Cluster expansion of a lattice gas on the cubic lattice of linked octahedra: how to share the energy among clusters

The infinite cubic lattice of linked octahedra consists of the integer points (x, y, z) with exactly two coordinates divisible by 3, with metric R² = x² + y² + z². Each site has an occupation n = 0 or 1, and H = Σ V nᵢnⱼ + Σ W nᵢnⱼnₖ − Σ μ nᵢ, counting each pair once, with couplings labelled by symmetry class. W₁ acts on every image of the equilateral triangle (1,0,0), (0,1,0), (0,0,1) (4/3 per site). W₂ acts on every image of the triangle (1,0,0), (2,0,0), (0,1,0) (4 per site).

class | R² | example | pairs per site
1 | 1 | (1,0,0) to (2,0,0) | 1/2
2 | 2 | (1,0,0) to (0,1,0) | 2

Bound the ground-state energy per site, E₀, for (V₁, V₂, W₁, W₂, μ) = (3, 2, −1, 1, 12), (3, −2, 1, 1, 2) and (10, 4, 2, 2, 17).

With spatial averages θ = ⟨n⟩, P = ⟨nᵢnⱼ⟩ and T = ⟨nᵢnⱼnₖ⟩, the energy per site is E = (1/2)V₁P₁ + 2V₂P₂ + (4/3)W₁T₁ + 4W₂T₂ − μθ. If a cluster's energy ε averages to E over its symmetry images, then E₀ ≥ min ε. Equal shares divide each coefficient by the number of such terms in the cluster. Optimized shares, from a linear program, move weight between terms that are congruent under the lattice's symmetries. Consistent marginals also allow differences of congruent products that are not in H, which average to zero too. Every bound is checked exactly on all states. The clusters need not be nested, and a site's letter also stands for its value.

sites | cluster | terms in θ, P₁, P₂, T₁, T₂ | states up to symmetry
6 | a (0,0,−1), b (0,−1,0), c (1,0,0), d (2,0,0), e (0,1,0), f (0,0,1) | 6, 1, 8, 4, 4 | 24
8 | a (0,0,−1), b (0,−1,0), c (−2,0,0), d (−1,0,0), e (1,0,0), f (2,0,0), g (0,1,0), k (0,0,1) | 8, 2, 12, 8, 8 | 60
10 | a (0,0,−1), b (0,−2,0), c (0,−1,0), d (−2,0,0), e (−1,0,0), f (1,0,0), g (2,0,0), k (0,1,0), l (0,2,0), m (0,0,1) | 10, 4, 12, 8, 16 | 165
12 | a (0,0,−2), b (0,0,−1), c (0,−2,0), d (0,−1,0), e (−2,0,0), f (−1,0,0), g (1,0,0), k (2,0,0), l (0,1,0), m (0,2,0), o (0,0,1), p (0,0,2) | 12, 6, 12, 8, 24 | 220
14 | a (0,0,−1), b (3,0,−1), c (0,−1,0), d (3,−1,0), e (−2,0,0), f (−1,0,0), g (1,0,0), k (2,0,0), l (4,0,0), m (5,0,0), o (0,1,0), p (3,1,0), r (0,0,1), s (3,0,1) | 14, 3, 24, 16, 16 | 1812

The 6-site cluster can be checked by hand. The table below lists its states up to symmetry, with their sums of the terms in θ, P₁, P₂, T₁, T₂, and their energies.
For (3, 2, −1, 1, 12), equal shares for (θ, P₁, P₂, T₁, T₂) are (−2, 3/2, 1/2, −1/3, 1), which gives ε₁ ≥ −8. Adding (5/6)(a + b + e + f) − (3/2)d − (11/6)c + (1/12)(ab + ae + bf + ef) − (1/12)(ac + bc + ce + cf), which averages to 0, gives ε₁′ ≥ −35/6.
For (3, −2, 1, 1, 2), equal shares are (−1/3, 3/2, −1/2, 1/3, 1), which gives ε₂ ≥ −13/3. Adding (1/2)(a + b + e + f) − 2d + (1/3)(ab + ae + bf + ef) − (1/3)(ac + bc + ce + cf), which averages to 0, gives ε₂′ ≥ −7/3.
For (10, 4, 2, 2, 17), equal shares are (−17/6, 5, 1, 2/3, 2), which gives ε₃ ≥ −61/6. Adding (3/2)(a + b + e + f) − (5/3)d − (13/3)c − (1/3)(ab + ae + bf + ef) + (1/3)(ac + bc + ce + cf), which averages to 0, gives ε₃′ ≥ −43/6.

abcdef | sums of its terms | 6ε₁ | 12ε₁′ | 6ε₂ | 6ε₂′ | 6ε₃ | 6ε₃′
000000 | 0, 0, 0, 0, 0 | 0 | 0 | 0 | 0 | 0 | 0
000001 | 1, 0, 0, 0, 0 | −12 | −14 | −2 | 1 | −17 | −8
000011 | 2, 0, 1, 0, 0 | −21 | −21 | −7 | 1 | −28 | −12
000100 | 1, 0, 0, 0, 0 | −12 | −42 | −2 | −14 | −17 | −27
000101 | 2, 0, 0, 0, 0 | −24 | −56 | −4 | −13 | −34 | −35
000111 | 3, 0, 1, 0, 0 | −33 | −63 | −9 | −13 | −45 | −39
001000 | 1, 0, 0, 0, 0 | −12 | −46 | −2 | −2 | −17 | −43
001001 | 2, 0, 1, 0, 0 | −21 | −55 | −7 | −6 | −28 | −43
001011 | 3, 0, 3, 1, 0 | −29 | −61 | −13 | −9 | −29 | −35
001100 | 2, 1, 0, 0, 0 | −15 | −70 | 5 | −7 | −4 | −40
001101 | 3, 1, 1, 0, 1 | −18 | −67 | 6 | −5 | −3 | −28
001111 | 4, 1, 3, 1, 2 | −20 | −61 | 6 | −2 | 8 | −8
010010 | 2, 0, 0, 0, 0 | −24 | −28 | −4 | 2 | −34 | −16
010011 | 3, 0, 2, 0, 0 | −30 | −28 | −12 | 1 | −39 | −16
010110 | 3, 0, 0, 0, 0 | −36 | −70 | −6 | −12 | −51 | −43
010111 | 4, 0, 2, 0, 0 | −42 | −70 | −14 | −13 | −56 | −43
011010 | 3, 0, 2, 0, 0 | −30 | −64 | −12 | −10 | −39 | −43
011011 | 4, 0, 5, 2, 0 | −37 | −67 | −19 | −12 | −30 | −27
011110 | 4, 1, 2, 0, 2 | −21 | −64 | 7 | −3 | −2 | −16
011111 | 5, 1, 5, 2, 3 | −22 | −55 | 6 | 1 | 19 | 12
110011 | 4, 0, 4, 0, 0 | −36 | −28 | −20 | 0 | −44 | −16
110111 | 5, 0, 4, 0, 0 | −48 | −70 | −22 | −14 | −61 | −43
111011 | 5, 0, 8, 4, 0 | −44 | −70 | −26 | −14 | −21 | −11
111111 | 6, 1, 8, 4, 4 | −23 | −46 | 5 | 5 | 40 | 40

For (3, 2, −1, 1, 12), take vacancies only where 2x + 3y + 3z ≡ 0, 2 mod 6 (12-site cell, space group P4mm). Its moments (θ, P₁, P₂, T₁, T₂) are (7/12, 1/6, 1/3, 1/4, 0), so E₀ ≤ −23/4. The table gives a lowest state of each cluster under equal shares, and its lower bounds. Gaps, in brackets, are relative to the ordering energy (a uniformly random configuration’s energy minus this one’s), −103/24 + 23/4 = 35/24. Consistent marginals gain nothing over optimized shares on these clusters.

sites | lowest state | equal | optimized
6 | 110111 | −8 (154%) | −35/6 (5.7%)
8 | 11100111 | −23/3 (131%) | −35/6 (5.7%)
10 | 1101001011 | −36/5 (99%) | −35/6 (5.7%)
12 | 101011110101 | −15/2 (120%) | −35/6 (5.7%)
14 | 11111001011111 | −163/21 (138%) | −35/6 (5.7%)

So −35/6 ≤ E₀ ≤ −23/4. On 6 sites equal shares pick 110111, which, averaged over the cluster's symmetries, gives ⟨c⟩ = 0 but ⟨a⟩ = 1, although these are congruent.

For (3, −2, 1, 1, 2), take particles only where x + y + z ≡ 0 mod 2 (12-site cell, space group Fm-3m). Its moments are (1/2, 0, 1/2, 1/2, 0), so E₀ ≤ −7/3. Gaps, in brackets, are relative to the ordering energy, −23/24 + 7/3 = 11/8. Consistent marginals gain nothing over optimized shares on these clusters.

sites | lowest state | equal | optimized
6 | 111011 | −13/3 (145%) | −7/3
8 | 11011011 | −25/6 (133%) | −7/3
10 | 1010110101 | −58/15 (112%) | −7/3
12 | 010101101010 | −11/3 (97%) | −7/3
14 | 11110101101111 | −82/21 (114%) | −7/3

So E₀ = −7/3. On 6 sites equal shares pick 111011, which gives ⟨d⟩ = 0 but ⟨a⟩ = 1.

For (10, 4, 2, 2, 17), take particles only where 3x + y + z ≡ 0, 1, 5 mod 6 (12-site cell, space group I4/mmm). Its moments are (1/2, 0, 1/6, 0, 0), so E₀ ≤ −43/6. Gaps, in brackets, are relative to the ordering energy, −47/12 + 43/6 = 13/4. Consistent marginals gain nothing over optimized shares on these clusters.

sites | lowest state | equal | optimized
6 | 110111 | −61/6 (92%) | −43/6
8 | 11100111 | −121/12 (90%) | −43/6
10 | 1101001011 | −51/5 (93%) | −43/6
12 | 101011110101 | −29/3 (77%) | −43/6
14 | 11111000011111 | −199/21 (71%) | −43/6

So E₀ = −43/6.

The linear programs for the two largest clusters took 0.08 s on 12 sites and 0.7 s on 14 sites.